Quantum energy of scalar vibrations on a two-dimensional net with coordination 4 and 8 at T = 1/2

The infinite net has sites A, B and C in each cell (r₁,r₂). The bonds are A–B, A–B(0,−1), A–B(0,1), A–C(−1,0), B–B(0,1), B–C, B–C(0,−1), B–C(0,1) and their translates, where a bare letter means cell 0. Each site has one displacement u, with mass 4 on A, C and 1 on B. Bonds have energy ½κ(u − u′)², with κ = 1 on every bond. With ħ and Boltzmann's constant 1, bound W, the excess of the quantum over the classical mean energy per mode.

Bounds are rounded outwards (lower ones down, upper ones up), and the gaps between them come from the printed numbers.

W is the mean of g = T(y coth y − 1), y = √x, over the eigenvalues x = ω² of D, the matrix of force constants with each row divided by the mass of its site. As a sum of 2Tx/(x + ν²) over Matsubara frequencies ν, g(x) has derivatives of alternating sign. The absolute entries of D map the site weights (1, 6, 1) to (23/4, 66, 23/4), at most 11 times as much, so x ≤ 11.

Each of the two sites A and C has one spring to mass 4 and three springs to mass 1, so Dᵢᵢ = 1 and (D²)ᵢᵢ = 1² + 1/16 + 3×1/4 = 29/16.
Site B has six springs to mass 4 and two springs to mass 1, so Dᵢᵢ = 8 and (D²)ᵢᵢ = 8² + 6×1/4 + 2×1 = 135/2.

For k = 0, 1, …, the moments mₖ = ⟨xᵏ⟩ begin 1, 10/3, 569/24, 4775/24, 665681/384, 1971075/128, 853511945/6144. The means of (11 − x)xᵏ begin 23/3, 311/24, 371/6, 174719/384, 704633/192, 187215655/6144.

A Gauss, Radau or Lobatto rule replaces the spectrum by a few weighted nodes with the same moments up to order K, fixing none, one or both ends of x's range as nodes. The others are the roots of a polynomial that is orthogonal under the weight which vanishes at those ends. The rule integrates a Hermite interpolant of g, whose remainder has one sign, so rules with a node at 0 give lower bounds and the others upper bounds.
K = 1: Lobatto gives (23/33) g(0) + (10/33) g(11), so W ≥ 0.352.
   Gauss gives g(10/3), so W ≤ 0.462.
K = 2: Radau gives (907/1707) g(0) + (800/1707) g(569/80), so W ≥ 0.396.
   Radau gives 0.8235 g(311/184) + (907/5139) g(11) ≈ 0.2094 + 0.2052, so W ≤ 0.415.
K = 3: Lobatto gives 0.4501 g(0) + 0.4360 g(1484/311) + 0.1139 g(11) ≈ 0 + 0.2704 + 0.1324, so W ≥ 0.4028.
   Gauss, from the roots of 7256x² − 69080x + 58239, gives 0.6865 g(0.9349) + 0.31350 g(8.5855) ≈ 0.10084 + 0.30517, so W ≤ 0.4061.
K = 4: Radau, from the roots of 310608x² − 3260960x + 4654163, gives 0.2467 g(0) + 0.46419 g(1.7037) + 0.28909 g(8.7949) ≈ 0 + 0.11891 + 0.28640, so W ≥ 0.40531.
   Radau, from the roots of 2821360x² − 24763912x + 19101513, gives 0.66633 g(0.85454) + 0.2945593 g(7.922755) + 0.0391095 g(11) ≈ 0.089900 + 0.270262 + 0.045472, so W ≤ 0.40564.

Gaps are relative to the last row's midpoint, W ≈ 0.406.
K | W ≥ | W ≤ | gap/W
5 | 0.405513 | 0.405564 | 0.013%
6 | 0.4055436 | 0.4055515 | 0.0019%
7 | 0.40554467 | 0.40554556 | 0.00022%
8 | 0.40554508 | 0.40554525 | 4.2×10⁻⁵%
These rules and 20 exact moments took 0.06 s. The Wigner–Kirkwood series begins 5/9 − 569/2160 + 955/4536 − 665681/3628800 ≈ 0.3192. Over a range of T, K = 8 gives:
T | W ≥ | W ≤
2 | 0.134967 | 0.134968
1 | 0.250257 | 0.250258
1/2 | 0.405545 | 0.405546
1/4 | 0.551559 | 0.551630
1/8 | 0.6571 | 0.6587

Taking diagonal elements on C alone, with moments 1, 1, 29/16, 123/16, 12837/256, 92997/256, …, bounds its kinetic energy per coordinate: 0.325787920 ≤ ⟨p²/2m⟩ ≤ 0.325787931, where classically it is 1/4.